Moment hierarchy for the spin-1/2 XYZ model in a field on a bond-depleted simple cubic lattice, J = (1, 1, 0.8), η = 0.5, Δ = 0.4, h = 1.2

Spins 1/2 with Pauli matrices X, Y, Z sit on an infinite simple cubic lattice with 1/6 of its bonds removed. Its 3D cell has eight sites (A1 to A4, B1 to B4), and B3(1,0,0) is B3 shifted by (1,0,0) cells. Each cell's 20 bonds form three symmetry classes:
class 1, J₁ = 1: A1–B3, A1–B3(1,0,0), A2–B2, A2–B2(1,0,0), A3–B1, A3–B1(−1,0,0), A4–B4, A4–B4(−1,0,0) (making chains)
class 2, J₂ = 1: A1–B1, A1–B4, A2–B1, A2–B4, A3–B2, A3–B3, A4–B2, A4–B3 (making squares)
class 3, J₃ = 0.8: A1–A3(1,0,1), A1–A4(0,−1,0), A2–A3(1,1,0), A2–A4(0,0,−1) (making squares)
H = Σ J (XᵢXⱼ + η YᵢYⱼ + Δ ZᵢZⱼ) − h Σ Zᵢ counts each bond once, with η = 0.5, Δ = 0.4 and h = 1.2. Bound the ground-state energy per site, e.

Bounds and proved ranges are rounded outwards (lower ends down, upper ends up), and the levels in the term-by-term sum down. Gaps and percentages come from the printed numbers.

Let x₁, x₂, x₃ be the means of ⟨XX⟩ over each class, y₁, y₂, y₃ those of ⟨YY⟩ over each class, z₁, z₂, z₃ those of ⟨ZZ⟩ over each class and m(A), m(B) those of ⟨Z⟩ over each letter's sites. Then e = x₁ + x₂ + 0.4 x₃ + 0.5 y₁ + 0.5 y₂ + 0.2 y₃ + 0.4 z₁ + 0.4 z₂ + 0.16 z₃ − 0.6 m(A) − 0.6 m(B). Let each bond take the field (3/14)|J| from an A site and 0.3 |J| from a B site. One bond splits into blocks with ZZ = −1 and 1, with levels −0.4 ± √(1.5² + (3/35)²), 0.4 ± √(0.5² + (18/35)²) in classes 1 and 2; −1.52, 0.88, 0.32 ± √(0.4² + (12/35)²) in class 3. Term by term, e ≥ −2 × 1.9025 − (1/2) × 1.52 = −4.5650.

Any state bounds e from above. These repeat a unit along the given cell vectors, perhaps with commuting or disjoint gates on top, so that interval arithmetic can evaluate them on the infinite lattice.
optimized unit | repeated by | e ≤
16 unentangled spins | (1,1,1) (1,0,0) (0,1,−1) | −2.5126
16 spins with 40 commuting gates exp(−iθSᶻSᶻ), one a bond, in local axes | (1,1,1) (1,0,0) (0,1,−1) | −2.6179
one 16-site cluster | (1,1,1) (1,0,0) (0,1,−1) | −2.5876
one 16-site cluster joined by four 4-site gates | (1,1,1) (1,0,0) (0,1,−1) | −2.6181

The matrix ⟨P†Q⟩ over any list of operators is positive semidefinite in every state. A ground state averaged over symmetries keeps its energy, so entries can be equated under translations and 16 point operations, and many vanish or coincide by spin symmetries and time reversal. Optimizing over the remaining entries, or moments, is a semidefinite program, whose dual certificate is verified in interval arithmetic. Lists are centred on A1 and B1, with 1 included, and reach is the sum of an operator's sites' distances from the centre, in bonds. For example, with A1, B3, B1, A4(0,−1,0) as sites 0 to 3, the matrix's real part includes
P \ Q | X₀ | X₁ | X₂ | iZ₀Y₂ | iZ₀Y₃
X₀ | 1 | x₁ | x₂ | y₂ | y₃
X₁ | x₁ | 1 | ⟨X₁X₂⟩ | 0 | 0
X₂ | x₂ | ⟨X₁X₂⟩ | 1 | −z₂ | 0
iZ₀Y₂ | y₂ | 0 | −z₂ | 1 | ⟨Y₂Y₃⟩
iZ₀Y₃ | y₃ | 0 | 0 | ⟨Y₂Y₃⟩ | 1

rung | operators added (how many at each centre) | moments | e ≥ | relative gap to −2.6181 | seconds
1 | X, Y, Z to reach 1 (21+15); H's own bond strings to reach 1 (18+12) | 81 | −2.7843 | 6.3% | <0.1
2 | X, Y, Z to reach 3 (165+168) | 765 | −2.7817 | 6.2% | 0.9
3 | other Pauli strings on bonds to reach 1 (36+24) | 1189 | −2.6516 | 1.3% | 1
4 | H's own bond strings to reach 3 (84+72); other Pauli strings on bonds to reach 3 (168+144) | 3676 | −2.6363 | 0.70% | 13

Starting from rung 3's −2.6516, each group of operators is either dropped or extended by one shell, and the extensions' gains were used to choose rung 4:
operators | e ≥ if dropped | next reach (how many) | moments | e ≥ if extended
X, Y, Z | −2.7388 | 4 (345+333) | 2332 | −2.6463
H's own bond strings | −2.6518 | 3 (84+72) | 2251 | −2.6438
other Pauli strings on bonds | −2.7817 | 3 (168+144) | 2626 | −2.6369
Dropping other Pauli strings on bonds costs most, 0.1301 or 388% of that rung's gap. Of the extensions that were run, that of other Pauli strings on bonds gains most, 0.0147 or 44% of that rung's gap.

Rung 4 raises the −4.5650 found by hand to −2.6363, with a separate certificate that isn't printed. So −2.6363 ≤ e ≤ −2.6181, which is 0.1055 to 0.1237 below the unentangled state's −2.5126. Diagonalizing 16 sites with periods (1,1,−1) (1,0,1) (0,1,0) gives an uncertified −1.8897, which the upper bound rules out for the infinite lattice. Minimizing and maximizing a mean under rung 3 and e ≤ −2.6181 bounds it too.
symmetry-averaged mean | rung 4, uncertified | best trial state | proved range
x₁ | −0.913 | −0.923 | −0.966 to −0.814
x₂ | −0.914 | −0.923 | −0.967 to −0.815
x₃ | −0.918 | −0.932 | not run
y₁ | −0.132 | −0.112 | not run
y₂ | −0.134 | −0.113 | not run
y₃ | −0.087 | −0.055 | not run
z₁ | −0.099 | −0.082 | not run
z₂ | −0.100 | −0.082 | not run
z₃ | −0.073 | −0.041 | not run
m(A) | 0.108 | 0.113 | not run
m(B) | 0.227 | 0.226 | 0.057 to 0.411
XX on A1–A2 (2 steps) | 0.913 | not run | 0.749 to 0.976
XX on A1–A3 (2 steps) | 0.913 | not run | 0.775 to 0.973
XX on A1–B2 (3 steps) | −0.898 | not run | −0.959 to −0.758
XX on A1–A2(0,−1,0) (3 steps) | −0.910 | not run | not run
XX on A1–B3(0,0,−1) (4 steps) | 0.897 | not run | not run

At other values of h, rung 3 and a state with commuting gates, its repeating unit and angles chosen afresh for each row, give these bounds, beside some of the rung's uncertified means:
h | e ≥ | e ≤ | relative gap | m(A) | m(B) | XX on A1–A2
0.45 | −2.5565 | −2.5308 | 1.0% | 0.04 | 0.10 | 0.92
0.7 | −2.5790 | −2.5510 | 1.1% | 0.07 | 0.15 | 0.91
0.95 | −2.6108 | −2.5801 | 1.2% | 0.09 | 0.20 | 0.91
1.45 | −2.7012 | −2.6645 | 1.4% | 0.15 | 0.28 | 0.90
1.7 | −2.7594 | −2.7198 | 1.5% | 0.18 | 0.32 | 0.89
2.2 | −2.9010 | −2.8567 | 1.6% | 0.23 | 0.40 | 0.87